Casimir inequalities for the spin-(1, 3/2) Heisenberg asymmetric sawtooth chain

Each cell n ∈ ℤ has spins aₙ and bₙ of lengths 1 and 3/2 (ħ = 1), and

H = Σₙ [2 aₙ·bₙ + 4 bₙ·aₙ₊₁ + 3 aₙ·aₙ₊₁].

Bound the ground-state energy per cell, e, in exact rationals by adding angular momenta.

Bounds and percentage ranges are rounded outwards (lower ends down, upper ends up), but a fraction's decimal after ≈ is rounded to the nearest. The gap and percentages come from the printed bounds.

Averaged over n, let x = ⟨aₙ·bₙ⟩, y = ⟨bₙ·aₙ₊₁⟩ and z = ⟨aₙ·aₙ₊₁⟩, so that e = 2x + 4y + 3z. A block here is two groups of spins, with one coupling inside each and one between them. The pairs in a group of total length A add up to [A(A + 1) − Σs(s + 1)]/2, and groups of lengths A ≥ B have a scalar product in [−B(A + 1), AB]. A block's lowest level is a linear inequality on the means, and a linear program combines these.

Single bonds give x ≥ −5/2, y ≥ −5/2 and z ≥ −2, so e ≥ −5 − 10 − 6 = −21.

Blocks of three spins:
- (a₁ + b₁ + a₂)² ≥ 3/4 (spin ½ or more) puts its three pairs' sum at or above (3/4 − 2×2 − 15/4)/2, so x + y + z ≥ −7/2 (the last optimum had −7).
- With a₁ + b₁ of length ½, 3/2 or 5/2, 5 a₂·(a₁ + b₁) + 2 a₁·b₁ is at least −5 − 5 = −10, −25/2 − 2 = −29/2 or −35/2 + 3 = −29/2, so 2x + 5y + 5z ≥ −29/2 (was −55/2).
Then e = (4/3)(x + y + z) + (1/3)(2x + 5y + 5z) + y ≥ −14/3 − 29/6 − 5/2 = −12. An optimal point is x = −1, y = −5/2, z = 0. Such blocks of four, five or six gain nothing in x, y and z alone.

Bring in the uncoupled p = ⟨bₙ·bₙ₊₁⟩ and q = ⟨bₙ·aₙ₊₂⟩, which must cancel in the end:
- With b₁ + b₂ + a₃ of length 0, 1, 2, 3 or 4, 3 a₂·(b₁ + b₂ + a₃) + b₁·b₂ + b₁·a₃ + b₂·a₃ is at least −19/4, −39/4, −43/4, −43/4 or −39/4, so 3x + 4y + 3z + p + q ≥ −43/4.
- With b₂ + a₃ of length ½, 3/2 or 5/2, −b₁·(b₂ + a₃) + b₂·a₃ is at least −3/4 − 5/2 = −13/4, −9/4 − 1 = −13/4 or −15/4 + 3/2 = −9/4, so y − p − q ≥ −13/4.
Then e = (1/3)(2x + 5y + 5z) + (4/9)(3x + 4y + 3z + p + q) + (1/9)y + (4/9)(y − p − q) ≥ −29/6 − 43/9 − 5/18 − 13/9 = −34/3 ≈ −11.3333. An optimal point is x = −1/6, y = −5/2, z = −1/3, p = −1/12, q = 5/6.

All two-group blocks of up to six among seven consecutive spins (ordered a₁, b₁, a₂, …), with 12 unknowns, give e ≥ −11.2923 from 7 inequalities, a separate certificate that is not printed. The uncoupled p and q were picked with hindsight, by trying subsets of the means in this program's certificate.

From above, take products of blocks in which two groups at full length are coupled to their least total spin. The projection theorem gives the moments, and a bond between blocks has their product. Periods of 1, 2, 3 and 4 cells were searched.
- Single spins, repeated every cell: point a₁ up and b₁ down. Then x = −3/2, y = −3/2 and z = 1, so e ≤ −6.
- Pairs, repeated every cell: couple b₁ with a₂ to total spin ½, pointing up, so that ⟨b₁·a₂⟩ = −5/2, ⟨bᶻ₁⟩ = 5/6 and ⟨aᶻ₂⟩ = −1/3. Then x = −5/18, y = −5/2 and z = 1/9, so e ≤ −92/9 ≈ −10.2222.
- Up to five spins: nothing lower was found.

Numerically, locally translation-invariant density matrices on 7 spins certify e ≥ −10.5108 (2 s for the best cluster tried), and a matrix-product state of bond dimension 32 certifies e ≤ −10.5046 (0.5 s). The gap between the rational bounds −11.2923 (from all two-group blocks) and −92/9 is 1.07, about 10% of |e| ≈ 10.5046. By the numerical bounds, the rational lower bound's own error is 73 to 74% of that gap.

The matrix-product state has x = −0.541, y = −2.403, z = 0.063, p = 0.754 and q = −0.099 (uncertified). Its excess over −34/3 is the sum of each inequality's slack times its multiplier:

inequality | slack | multiplier | product
2x + 5y + 5z ≥ −29/2 | 1.718 | 1/3 | 0.573
3x + 4y + 3z + p + q ≥ −43/4 | 0.359 | 4/9 | 0.160
y ≥ −5/2 | 0.097 | 1/9 | 0.011
y − p − q ≥ −13/4 | 0.192 | 4/9 | 0.085

These products, from the rounded means, add up to 0.829.

With coupling J on the z bonds, e = 2x + 4y + Jz. Keep to coupled pairs. Other blocks then matter too:
- a₂·(b₁ + b₂) ≥ −1×(3 + 1), so x + y ≥ −4.
- With a₁ + a₂ of length 0, 1 or 2, 2 b₁·(a₁ + a₂) + 5 a₁·a₂ is at least 0 − 10 = −10, −5 − 5 = −10 or −9 + 5 = −4, so 2x + 2y + 5z ≥ −10.
- a₂·(a₁ + a₃) ≥ −1×(2 + 1), so z ≥ −3/2.

J | optimal x, y, z | e ≥
0 to 2 | −3/2, −5/2, 1/2 | −13 + (1/2)J
2 to 4 | −1, −5/2, 0 | −12
4 to 5 | −1, −3/2, −1 | −8 − J
5 to 16 | 1/4, −3/2, −3/2 | −11/2 − (3/2)J